The transverse-field Ising model on a 6-site fragment of the triangular lattice, at Γ = 1.5

With Pauli matrices on 6 sites, H = C − Γ Σ Xᵢ and C = Σ J ZᵢZⱼ over 7 bonds:
J = 1 on 1–2, 2–4, 2–5, 3–4, 3–6, 4–5, 4–6
Bound the lowest energy E₀.

Bounds are rounded outwards (lower ones down, upper ones up), and the values g(b) are rounded down before they are summed. Errors come from the printed bounds.

C is least, −3, in 18 configurations, such as {1,4} down, which frustrates 2–5, 3–6. So −3 − 6×1.5 = −12 ≤ E₀ ≤ −9, the energy with every X = 1. Give each site half of its bonds' energy, of size at most ½Σ|J|. Xᵢ anticommutes with that, so E₀ ≥ −√(1.5² + 0.5²) − 3×√(1.5² + 1²) − √(1.5² + 1.5²) − √(1.5² + 2²) ≥ −11.611. That ignores frustration. Sharing out only 0.55C, and bounding the rest by C's minimum, E₀ ≥ −0.45×3 − √(1.5² + 0.275²) − 3×√(1.5² + 0.55²) − √(1.5² + 0.825²) − √(1.5² + 1.1²) ≥ −11.240.

No off-diagonal element is positive, so E₀ ≥ min Hψ/ψ over configurations, for any ψ > 0 (Barta). Take ψ = r^(C/2) with r = 0.77. If flipping site i raises C by 2bᵢ, then Hψ/ψ = Σ g(bᵢ) with g(b) = −b/2 − 1.5×0.77ᵇ, which is at least −2.528 at b = 4, −2.185 at 3, −1.89 at 2, −1.655 at 1, −1.5 at 0, −1.449 at −1, −1.53 at −2, −1.786 at −3, −2.268 at −4. The worst configuration at each value of C:
C | configurations | down spins of the worst | Hψ/ψ
−3 | 18 | {1,4} | g(4) + 2g(1) + 3g(0) ≥ −10.338
−1 | 18 | {4} | g(4) + 3g(0) + 2g(−1) ≥ −9.926
1 | 12 | {2} | g(3) + g(1) + g(0) + 3g(−2) ≥ −9.93
3 | 12 | {3} | g(2) + g(0) + g(−1) + 2g(−2) + g(−3) ≥ −9.685
5 | 2 | {1} | g(1) + g(−1) + 3g(−2) + g(−4) ≥ −9.962
7 | 2 | {} | g(−1) + 3g(−2) + g(−3) + g(−4) ≥ −10.093
So Barta's bound is E₀ ≥ −10.338.

The eigenvector certifies −9.89624 ≤ E₀ ≤ −9.89623. It has mean X ≈ 0.92, and weight ≈ 0.55 on the 18 minima of C. Optimized Barta and Rayleigh bounds, with sizes counted after symmetry, and errors from that upper end relative to the 0.89623 that it gains below −9:
  log ψ ∝ C (1 parameter): −10.316 (47%) and −9.886 (1.1%)
  a weight per bond (6 parameters): −10.111 (24%) and −9.8893 (0.77%)
  + ZᵢZⱼ at distance 2 (10 parameters): −9.950 (6.0%) and −9.89591 (0.036%)
  + all ZᵢZⱼ (11 parameters): −9.940 (4.9%) and −9.89604 (0.021%)
  + any function of each bᵢ (14 parameters): −9.9021 (0.65%) and −9.89622 (<0.01%)
Minimizing ⟨H⟩ subject only to ⟨O†O⟩ ≥ 0 needs no enumeration. It gives −9.946 (5.6%; 38 moments) with O spanned by 1 and single Paulis, −9.946 (5.6%; 65 moments) with bond ZZ too and −9.89624 (<0.01%; 244 moments, 0.1 s) with all bond strings.

The two simple lower bounds at other fields, each retuned, with wC shared out among the sites and the rest bounded by C's minimum:
Γ | w | anticommutation ≥ | r | Barta ≥ | E₀ ≤
0.25 | 0.1 | −4.38 | 0.48 | −4.01 | −3.76
1 | 0.35 | −8.50 | 0.7 | −7.65 | −7.19
3 | 1 | −19.49 | 0.861 | −18.82 | −18.50
10 | 1 | −60.48 | 0.9525 | −60.29 | −60.16